Which solvable potential comes closest to a string-breaking potential for strangeonium?

In the continuum in three dimensions, H = −2∇² + V(r), in GeV and GeV⁻¹, for two quarks of mass 0.5, with V(r) = −0.5/r + 2(1 − e^(−0.1r)). With n radial nodes, bound the levels (n = 1, ℓ = 2), (n = 3, ℓ = 0), (n = 0, ℓ = 6) and (n = 2, ℓ = 3) by pointwise comparison with solvable potentials. Errors, in brackets, are relative to the binding energy below V(∞) = 2.

Bounds are rounded outwards (lower ones down, upper ones up). Errors and the gap come from the printed numbers.

Let U be V plus the centrifugal term. If U − W ≥ c everywhere, min–max puts each level above c plus W's level, and U − W ≤ c puts it below. Each c is proved in interval arithmetic, for rounded parameters. Only some of the forms tried are listed. On each side the last is the best, leaving aside any that barely improves on a simpler one. Errors are measured from the middle of the node count's interval.

For n = 1, ℓ = 2, U = −0.5/r + 2(1 − e^(−0.1r)) + 12/r², and a validated node count gives 1.64497 < E < 1.64498.
- The Coulomb form, W = 2[s(s − 1)/r² − b/r], has the level 2[−b²/(2n + 2s)²]. With s = 3 and b = 3.54: W = 12/r² − 7.08/r and U − W ≥ 1.9179, tightest at r ≈ 9.0. Adding 2[−(3.54/8)²] ≈ −0.3916 gives E ≥ 1.526 (34%).
- The Pöschl–Teller form, W = 2[α²s(s − 1)/sinh²(αr) − α²b(b + 1) sech²(αr)], has the level 2[−α²(b − s − 2n)²] if b > s + 2n. With α = 0.092, s = 2.61 and b = 7.89: W = 0.0711331488/sinh²(0.092r) − 1.1873654688 sech²(0.092r) and U − W ≥ 1.81883, tightest at r ≈ 4.5 and 14. Adding 2[−(0.092·3.28)²] ≈ −0.18212 gives E ≥ 1.6367 (2.3%).
- From below, the search found no gain from moving s away from 3 in the Coulomb form.
- Pöschl–Teller, with α = 0.076, s = 3 and b = 10.1: W = 0.069312/sinh²(0.076r) − 1.29509472 sech²(0.076r) and U − W ≤ 2, tightest at r ≈ 11 and ∞. Adding 2[−(0.076·5.1)²] ≈ −0.3005 gives E ≤ 1.700 (15%).
- Kratzer, with s = 5.07 and b = 6.96: W = 41.2698/r² − 13.92/r and U − W ≤ 2.328, tightest at r ≈ 6.5 and 22. Adding 2[−(6.96/12.14)²] ≈ −0.6574 gives E ≤ 1.671 (7.3%).
- The trigonometric Rosen–Morse form, W = 2[s(s − 1)α²/sin²(αr) − bα cot(αr)], has the level 2[−b²/(2n + 2s)² + α²(n + s)²] inside a wall at π/α. With α = 0.065, s = 4.12 and b = 4.41: W = 0.10861968/sin²(0.065r) − 0.5733 cot(0.065r) and U − W ≤ 1.80402, tightest at r ≈ 4.7 and 15. Adding 2[0.3328² − (4.41/10.24)²] ≈ −0.14943 gives E ≤ 1.6546 (2.7%).
The gap is 5.0%. This is how far the two best curves lie from U:
r | 3.4 | 5.7 | 13 | 17 | 20
probability inside r | 2% | 15% | 50% | 88% | 97%
Pöschl–Teller, below | 0.0232 | 0.0081 | 0.0017 | 0.0052 | 0.0219
trigonometric Rosen–Morse, above | 0.0453 | 0.0060 | 0.0020 | 0.0052 | 0.0275

For n = 3, ℓ = 0, U = −0.5/r + 2(1 − e^(−0.1r)), and a validated node count gives 1.7859 < E < 1.7860.
- Pöschl–Teller, with α = 0.1, s = 0.71 and b = 8.88: W = −0.004118/sinh²(0.1r) − 1.754688 sech²(0.1r) and U − W ≥ 1.8237, tightest at r ≈ 1.2 and 18. Adding 2[−(0.1·2.17)²] ≈ −0.0942 gives E ≥ 1.729 (27%).
- Pöschl–Teller, with α = 0.068, s = 1 and b = 10.8: W = −1.17856512 sech²(0.068r) and U − W ≤ 2.0038, tightest at r ≈ 13 and ∞. Adding 2[−(0.068·3.8)²] ≈ −0.1335 gives E ≤ 1.871 (40%).
- Kratzer, with s = 3.59 and b = 5.74: W = 18.5962/r² − 11.48/r and U − W ≤ 2.2469, tightest at r ≈ 4.4 and 28. Adding 2[−(5.74/13.18)²] ≈ −0.3793 gives E ≤ 1.868 (38%).
- Trigonometric Rosen–Morse, with α = 0.061, s = 2.4 and b = 3.36: W = 0.02500512/sin²(0.061r) − 0.40992 cot(0.061r) and U − W ≤ 1.8264, tightest at r ≈ 2.6 and 21. Adding 2[0.3294² − (3.36/10.8)²] ≈ 0.0234 gives E ≤ 1.850 (30%).

For n = 0, ℓ = 6, U = −0.5/r + 2(1 − e^(−0.1r)) + 84/r², and a validated node count gives 1.948204 < E < 1.948205.
- Pöschl–Teller, with α = 0.069, s = 6.18 and b = 8.52: W = 0.3048220728/sinh²(0.069r) − 0.7723332288 sech²(0.069r) and U − W ≥ 1.99925, tightest at r ≈ 19 and 340. Adding 2[−(0.069·2.34)²] ≈ −0.05214 gives E ≥ 1.9471 (2.1%).
- Pöschl–Teller, with α = 0.07, s = 7 and b = 9.47: W = 0.4116/sinh²(0.07r) − 0.97167882 sech²(0.07r) and U − W ≤ 2.01229, tightest at r ≈ 17 and 47. Adding 2[−(0.07·2.47)²] ≈ −0.059789 gives E ≤ 1.9526 (8.5%).
- Kratzer, with s = 8.22 and b = 7.47: W = 118.6968/r² − 14.94/r and U − W ≤ 2.36476, tightest at r ≈ 19. Adding 2[−(7.47/16.44)²] ≈ −0.41292 gives E ≤ 1.9519 (7.1%).
- The Eckart form, W = 2[s(s − 1)α²/sinh²(αr) − bα coth(αr)], has the level 2[−b²/(2n + 2s)² − α²(n + s)²] if b > 2α(n + s)². With α = 0.044, s = 9.49 and b = 11.9: W = 0.3119674272/sinh²(0.044r) − 1.0472 coth(0.044r) and U − W ≤ 3.083856, tightest at r ≈ 14. Adding 2[−(11.9/18.98)² − 0.41756²] ≈ −1.134910 gives E ≤ 1.94895 (1.4%).

For n = 2, ℓ = 3, U = −0.5/r + 2(1 − e^(−0.1r)) + 24/r², and a validated node count gives 1.90895 < E < 1.90896.
- Pöschl–Teller, with α = 0.071, s = 3.32 and b = 9.7: W = 0.0776555968/sinh²(0.071r) − 1.04641078 sech²(0.071r) and U − W ≥ 1.95823, tightest at r ≈ 6.4 and 24. Adding 2[−(0.071·2.38)²] ≈ −0.05711 gives E ≥ 1.9011 (8.6%).
- Pöschl–Teller, with α = 0.066, s = 4 and b = 10.5: W = 0.104544/sinh²(0.066r) − 1.051974 sech²(0.066r) and U − W ≤ 2, tightest at r ≈ 16 and ∞. Adding 2[−(0.066·2.5)²] ≈ −0.05445 gives E ≤ 1.9456 (40%).
- Kratzer, with s = 5.55 and b = 6.67: W = 50.505/r² − 13.34/r and U − W ≤ 2.30766, tightest at r ≈ 23. Adding 2[−(6.67/15.1)²] ≈ −0.39024 gives E ≤ 1.9175 (9.4%).
- Eckart, with α = 0.024, s = 5.86 and b = 7.53: W = 0.0328084992/sinh²(0.024r) − 0.36144 coth(0.024r) and U − W ≤ 2.4463, tightest at r ≈ 6.7 and 25. Adding 2[−(7.53/15.72)² − 0.18864²] ≈ −0.53007 gives E ≤ 1.9163 (8.1%).

By these comparisons, the step from (n = 1, ℓ = 2) up to (n = 3, ℓ = 0) is between 0.07 and 0.22, which proves their order.